The transverse-field Ising model on a polyhedron of 4 triangles, 2 quadrilaterals and 2 pentagons, at Γ = 3

With Pauli matrices on 9 sites, H = C − Γ Σ Xᵢ and C = Σ J ZᵢZⱼ over 15 bonds:
J = 2 on 1–5, 3–4, 4–9, 5–6
J = 1 on 2–7, 4–5, 7–8
J = −1 on 1–2, 1–7, 2–3, 3–7, 6–7, 6–8, 7–9, 8–9
Bound the lowest energy E₀.

Bounds are rounded outwards (lower ones down, upper ones up), and the values g(b) are rounded down before they are summed. Errors come from the printed bounds.

C is least, −13, in 2 configurations, such as {4,5} down, which frustrates 2–7, 4–5, 7–8. So −13 − 9×3 = −40 ≤ E₀ ≤ −27, the energy with every X = 1. Give each site half of its bonds' energy, of size at most ½Σ|J|. Xᵢ anticommutes with that, so E₀ ≥ −2×√(3² + 1.5²) − 4×√(3² + 2²) − 2×√(3² + 2.5²) − √(3² + 3²) ≥ −33.184.

No off-diagonal element is positive, so E₀ ≥ min Hψ/ψ over configurations, for any ψ > 0 (Barta). Take ψ = r^(C/2) with r = 0.866. If flipping site i raises C by 2bᵢ, then Hψ/ψ = Σ g(bᵢ) with g(b) = −b/2 − 3×0.866ᵇ, which is at least −4.266 at b = 6, −3.962 at 5, −3.688 at 4, −3.449 at 3, −3.25 at 2, −3.098 at 1, −3 at 0, −2.965 at −1, −3.001 at −2, −3.12 at −3, −3.334 at −4, −3.66 at −5, −4.113 at −6. The worst configuration at each value of C:
C | configurations | down spins of the worst | Hψ/ψ
−13 | 2 | {4,5} | 4g(4) + 2g(3) + g(2) + 2g(1) ≥ −31.096
−11 | 8 | {2,4,5} | 3g(4) + 2g(3) + 2g(2) + g(1) + g(−1) ≥ −30.525
−9 | 20 | {1,2,4,6} | 2g(5) + g(4) + 2g(2) + g(1) + 2g(0) + g(−1) ≥ −30.175
−7 | 40 | {1,4,6} | 2g(5) + 2g(4) + 2g(0) + 2g(−1) + g(−2) ≥ −30.231
−5 | 56 | {1,4,5} | 3g(4) + g(3) + g(1) + g(0) + 2g(−1) + g(−4) ≥ −29.875
−3 | 52 | {2,4,8} | g(6) + g(5) + 2g(2) + 2g(−1) + 2g(−2) + g(−3) ≥ −29.78
−1 | 56 | {2,4,6,7} | g(5) + 2g(2) + 2g(1) + g(0) + g(−2) + g(−3) + g(−4) ≥ −29.113
1 | 96 | {1,3,4,6} | g(5) + g(4) + g(1) + 2g(0) + g(−1) + g(−3) + 2g(−4) ≥ −29.501
3 | 92 | {1,4,5,6} | 2g(4) + g(3) + 2g(−1) + g(−2) + 2g(−4) + g(−5) ≥ −30.084
5 | 32 | {2} | g(4) + g(1) + 2g(0) + g(−1) + 2g(−2) + 2g(−5) ≥ −29.073
7 | 20 | {2,8} | g(6) + 2g(−1) + 4g(−2) + 2g(−5) ≥ −29.52
9 | 24 | {2,4,7,8} | g(5) + 2g(0) + 3g(−3) + 2g(−4) + g(−6) ≥ −30.103
11 | 8 | {1,3,4,5,6} | g(4) + 2g(−1) + g(−3) + 4g(−4) + g(−5) ≥ −29.734
13 | 4 | {2,7} | g(3) + 2g(−2) + g(−3) + 3g(−4) + 2g(−5) ≥ −29.893
19 | 2 | {2,7,8} | 2g(−3) + 4g(−4) + 2g(−5) + g(−6) ≥ −31.009
So Barta's bound is E₀ ≥ −31.096.

The eigenvector certifies −29.16926 ≤ E₀ ≤ −29.16925. It has mean X ≈ 0.92, and weight ≈ 0.030 on the 2 minima of C. Optimized Barta and Rayleigh bounds, with sizes counted after symmetry, and errors from that upper end relative to the 2.16925 that it gains below −27:
  log ψ ∝ C (1 parameter): −31.077 (88%) and −29.130 (1.8%)
  a weight per bond (5 parameters): −30.453 (59%) and −29.137 (1.5%)
  + ZᵢZⱼ at distance 2 (13 parameters): −29.309 (6.4%) and −29.16878 (0.022%)
  + any function of each bᵢ (20 parameters): −29.225 (2.6%) and −29.16913 (<0.01%)
Minimizing ⟨H⟩ subject only to ⟨O†O⟩ ≥ 0 needs no enumeration. It gives −29.279 (5.1%; 43 moments) with O spanned by 1 and single Paulis, −29.279 (5.1%; 90 moments) with bond ZZ too and −29.1725 (0.15%; 538 moments, 0.4 s) with all bond strings.

The two simple lower bounds at other fields, each retuned, with wC shared out among the sites and the rest bounded by C's minimum:
Γ | w | anticommutation ≥ | r | Barta ≥ | E₀ ≤
0.25 | 0.1 | −14.67 | 0.552 | −13.53 | −13.12
1 | 0.45 | −19.64 | 0.7282 | −16.89 | −14.99
10 | 1 | −92.08 | 0.953 | −91.45 | −90.66